The second electron miniband of a CdTe/CdMgTe superlattice with eight layers in 22.3 nm

At zero in-plane momentum, an electron's envelope u(z) has H = −(d/dz) p (d/dz) + V, with p = (38.1/m) meV nm² for a relative mass m. These model layers repeat without end:

layer | material | d (nm) | V (meV) | m
1 | Cd0.7Mg0.3Te | 1 | 360 | 0.12
2 | CdTe | 5 | 0 | 0.1
3 | Cd0.7Mg0.3Te | 0.8 | 360 | 0.12
4 | CdTe | 3.5 | 0 | 0.1
5 | Cd0.7Mg0.3Te | 2 | 360 | 0.12
6 | CdTe | 3.5 | 0 | 0.1
7 | Cd0.7Mg0.3Te | 1.5 | 360 | 0.12
8 | CdTe | 5 | 0 | 0.1

Enclose miniband 2 for all Bloch vectors, in meV.

All bounds are rounded outwards (lower ones down, upper ones up). Widths, gaps and percentages come from the printed bounds.

A free (Neumann) cut lets u jump, so it can only lower the levels. A hard (Dirichlet) one forces u = 0, and can only raise them. Neither leaves any dependence on the Bloch vector. Cutting all eight interfaces leaves boxes with levels V + p(jπ/d)², from j = 0 if free and j = 1 if hard. Here p ≈ 317.5, 381.0, 317.5, 381.0, 317.5, 381.0, 317.5, 381.0 and pπ²/d² ≈ 3134, 150.4, 4896, 307.0, 783.4, 307.0, 1393, 150.4. Rounded outwards, the free levels start 0, 0, 0 and the hard ones 151, 151, 307.

Cutting through the middles of layers 1, 3, 5 and 7 leaves four wells.

between layers | lowest free levels ≥ | lowest hard levels ≤
1 and 3 | 40.9, 200.9 | 104.5, 419.1
3 and 5 | 71.9 | 160.7
5 and 7 | 85.1 | 142.9
7 and 1 | 48.5, 212.2 | 95.0, 381.2

Sorted, these put miniband 2 in [48.5, 104.5] and miniband 3 above 71.9, which doesn't separate them.

Each level is certified by a count. A layer's solution with end values u and w gives ⟨H − E⟩ = a(u² + w²) − 2buw, where q = √(|E − V|/p), a = pq cot qd and b = pq/sin qd (hyperbolic if E < V). Adding these forms gives an exact Schur complement, a cyclic matrix in which neighbouring interfaces couple by −b (the last by +b if u is antiperiodic). So the levels below E number Σ ⌊qd/π⌋, over layers with E > V, plus that matrix's negative pivots (Wittrick–Williams).

By Floquet theory the bottom of miniband 2 is the second antiperiodic level. At E = 71.1, with p and q unrounded in the later columns:

layer | E − V | q | qd | a | b
1 | −288.9 | 0.9539 | 0.954 | 408.42 | 274.01
2 | 71.1 | 0.4320 | 2.160 | −110.00 | 197.96
3 | −288.9 | 0.9539 | 0.763 | 471.08 | 360.82
4 | 71.1 | 0.4320 | 1.512 | 9.69 | 164.87
5 | −288.9 | 0.9539 | 1.908 | 316.50 | 91.92
6 | 71.1 | 0.4320 | 1.512 | 9.69 | 164.87
7 | −288.9 | 0.9539 | 1.431 | 339.59 | 153.62
8 | 71.1 | 0.4320 | 2.160 | −110.00 | 197.96

From the interface before layer 1, the diagonal is 298.42, 298.42, 361.08, 480.77, 326.19, 326.19, 349.28, 229.59 and the corner entry 197.96. These rounded entries have pivots 298, 46.8, −476, 754, 290, 297, 258, 2.0, of the same signs as the exact ones, so the count is 0 + 1 = 1 and the bottom is above 71.1.

The top of miniband 2 is the second periodic level. At E = 74:

layer | E − V | q | qd | a | b
1 | −286 | 0.9491 | 0.949 | 407.56 | 274.41
2 | 74 | 0.4407 | 2.204 | −123.14 | 208.22
3 | −286 | 0.9491 | 0.759 | 470.36 | 361.16
4 | 74 | 0.4407 | 1.542 | 4.75 | 167.98
5 | −286 | 0.9491 | 1.898 | 315.18 | 92.38
6 | 74 | 0.4407 | 1.542 | 4.75 | 167.98
7 | −286 | 0.9491 | 1.424 | 338.45 | 154.08
8 | 74 | 0.4407 | 2.204 | −123.14 | 208.22

From the interface before layer 1, the diagonal is 284.42, 284.42, 347.22, 475.11, 319.93, 319.93, 343.20, 215.31 and the corner entry −208.22. These rounded entries have pivots 284, 19.7, −1857, 545, 268, 288, 245, −1.7, of the same signs as the exact ones, so the count is 0 + 2 = 2 and the top is below 74.

Bisecting on the same count gives the levels for each choice of cut:

cut at | bottom ≥ | top ≤ | excess over the last row's width | time
every interface | 0 | 151 | 5411% | –
every barrier | 48.5 | 104.5 | 1944% | 0.4 s
middle of layer 1 only | 53.5 | 78.0 | 794% | 0.1 s on average
middle of layer 2 only | 52.7 | 95.2 | 1451% | –
middle of layer 3 only | 71.0 | 91.3 | 641% | –
middle of layer 4 only | 69.30 | 79.22 | 262% | –
middle of layer 5 only | 71.12 | 74.07 | 7.7% | –
middle of layer 6 only | 70.49 | 74.99 | 64% | –
middle of layer 7 only | 69.0 | 81.3 | 349% | –
middle of layer 8 only | 64.4 | 101.2 | 1243% | –
no cut | 71.19 | 73.93 | – | 66 ms

The free cut in layer 1 loses about 18 at the bottom. Adding γu² just after it and subtracting γu² just before it changes nothing in the uncut crystal, but makes the bound 68.51 at γ = −390, 71.19 at γ = −780 and 69.29 at γ = −1600 meV nm. These γ are chosen from the uncut crystal's edge state, as about half, once and twice its p(du/dz)/u ≈ −784 there.

With no cut, the bottom is also at most 71.20 and the top at least 73.92, so the width lies in [2.72, 2.74]. Miniband 1 ends in [50.88, 50.89], so the gap below lies in [20.30, 20.32]. Miniband 3 starts in [101.60, 101.61], so the gap above lies in [27.67, 27.69].